Where are the electrons of Bi⁴⁶⁺?

Bi⁴⁶⁺ (rubidium-like bismuth) has 37 electrons and a fixed nucleus, with H = Σᵢ(−½∇ᵢ² − 83/rᵢ) + W (continuum, nonrelativistic, atomic units), where W sums 1/rᵢⱼ over 666 pairs. Let n count the electrons within R of the nucleus. Bound ⟨n⟩ in an exact ground state, of energy E, for R = 0.024, 0.085, 0.27 and 0.51 bohr.

Bounds are rounded outwards (lower ones down, upper ones up). The gap and percentages come from the printed numbers.

The Hartree–Fock determinant [Kr] 4d ²D gives E ≤ −18646. So for any number t, a lower bound L on H + tn gives, in the ground state, t⟨n⟩ ≥ L − E ≥ L + 18646. Smearing the 37 electrons to Gaussians of width s lowers their repulsion, and their difference from a screening charge (charges q shaped like exp(−r²/a²)) has a positive Coulomb energy. Dropping that square gives Onsager's inequality W ≥ Σᵢu(rᵢ) − D, with u(r) = maxₛ[Σq erf(r/√(a² + s²))/r − 1/(√(2π)s)] and D = ΣΣqq′/√(π(a² + a′²)). That leaves independent electrons, whose lowest levels we add up. At t = 0, (q, a) = (1.6, 0.017), (5.9, 0.049), (17.1, 0.13), (12.4, 0.31) gives D ≤ 3745.90 (the unrounded sum of self-energies near 60.1, 283, 897, 198 and cross terms near 205, 235, 72.1, 819, 263, 712). At a few radii, with one term for each Gaussian and the smeared electron's self-energy last, adding the terms as rounded:

r | best s | u(r) | screened charge 83 − ru
0.01 | 0.012 | 81 + 130 + 148 + 45 − 33 = 371 | 79.3
0.02 | 0.015 | 63 + 124 + 146 + 45 − 27 = 351 | 76.0
0.05 | 0.024 | 31.5 + 95.0 + 139.3 + 44.6 − 16.6 = 293.8 | 68.3
0.1 | 0.038 | 16.0 + 57.7 + 120.3 + 43.3 − 10.5 = 226.8 | 60.3
0.2 | 0.068 | 8.0 + 29.5 + 80.9 + 38.9 − 5.9 = 151.4 | 52.7
0.5 | 0.19 | 3.20 + 11.80 + 34.13 + 23.52 − 2.10 = 70.55 | 47.7
1 | 0.43 | 1.60 + 5.89 + 17.07 + 12.31 − 0.93 = 35.94 | 47.1

Lower bounds on the filled levels of −½∇² − 83/r + u are 1s² −3090.36, 2s² −598.33, 2p⁶ −581.48, 3s² −206.46, 3p⁶ −198.42, 3d¹⁰ −183.31, 4s² −98.83, 4p⁶ −95.18, 4d −88.60, so E ≥ −15160.14 − 3745.90 ≥ −18907. That gap, 261 or 1.4% of the upper bound's size, gets divided by t, so t can't be small, while a large t distorts the atom.

The term tn is a barrier of radius R for t > 0, which bounds the count from below, and a well for t < 0, which bounds it from above. The screening is refitted each time. The table has the best t tried from a round series, and, if that gives information, a smaller and a larger one.

R | t | L | count
0.024 | 700 | −17581 | ≥ 1.5
0.024 | 1500 | −16231 | ≥ 1.6
0.024 | 3000 | −14292 | ≥ 1.4
0.024 | −500 | −19941 | ≤ 2.6
0.024 | −1000 | −21055 | ≤ 2.5
0.024 | −2000 | −23593 | ≤ 2.5
0.085 | 150 | −17464 | ≥ 7.8
0.085 | 300 | −16164 | ≥ 8.2
0.085 | 700 | −13762 | ≥ 6.9
0.085 | −100 | −19954 | ≤ 13.1
0.085 | −200 | −21081 | ≤ 12.2
0.085 | −500 | −25118 | ≤ 13.0
0.27 | 50 | −17517 | ≥ 22.5
0.27 | 100 | −16212 | ≥ 24.3
0.27 | 200 | −14330 | ≥ 21.5
0.27 | −30 | −19769 | ≤ 37.5 (no information)
0.27 | −70 | −21026 | ≤ 34.0
0.27 | −150 | −23811 | ≤ 34.5
0.51 | 30 | −17845 | ≥ 26.7
0.51 | 70 | −16579 | ≥ 29.5
0.51 | 150 | −14298 | ≥ 28.9
0.51 | −1000 | −55829 | ≤ 37.2 (no information)

For the barrier of height 1500 and radius 0.024, (q, a) = (1.3, 0.019), (5.9, 0.053), (16.6, 0.13), (13, 0.31) gives D ≤ 3547.86 and, per electron, the lower bounds 1s² −2088.65, 2p⁶ −542.98, 2s² −517.75, 3s² −189.51, 3p⁶ −189.42, 3d¹⁰ −186.61, 4s² −93.39, 4p⁶ −92.29, 4d −89.88, so H + tn ≥ −12682.72 − 3547.86 ≥ −16231. Hence ⟨n⟩ ≥ (−16231 + 18646)/1500 ≥ 1.6.

For the well of depth 1000 and radius 0.024, (q, a) = (2, 0.017), (5.1, 0.045), (16.5, 0.12), (13.5, 0.3) gives D ≤ 3894.70 and, per electron, the lower bounds 1s² −3858.42, 2s² −634.52, 2p⁶ −631.25, 3s² −214.00, 3p⁶ −210.15, 3d¹⁰ −181.38, 4s² −101.18, 4p⁶ −98.99, 4d −87.92, so H + tn ≥ −17160.30 − 3894.70 ≥ −21055. Hence ⟨n⟩ ≤ (−21055 + 18646)/(−1000) ≤ 2.5.

Taking the best rows, and that the count lies between 0 and 37:

R | subshells with ⟨r⟩ < R | determinant's count | certified count | enclosed charge 83 − ⟨n⟩
0.024 | 1s | 2.0 | 1.6 to 2.5 | 80.5 to 81.4
0.085 | 1s 2s 2p | 10.0 | 8.2 to 12.2 | 70.8 to 74.8
0.27 | 1s 2s 2p 3s 3p 3d | 28.2 | 24.3 to 34.0 | 49.0 to 58.7
0.51 | 1s 2s 2p 3s 3p 3d 4s 4p 4d | 35.9 | 29.5 to 37.0 | 46.0 to 53.5

The intervals span 45%, 40%, 34% and 21% of the determinant's counts. On average at most 7.5 electrons lie beyond 0.51 bohr.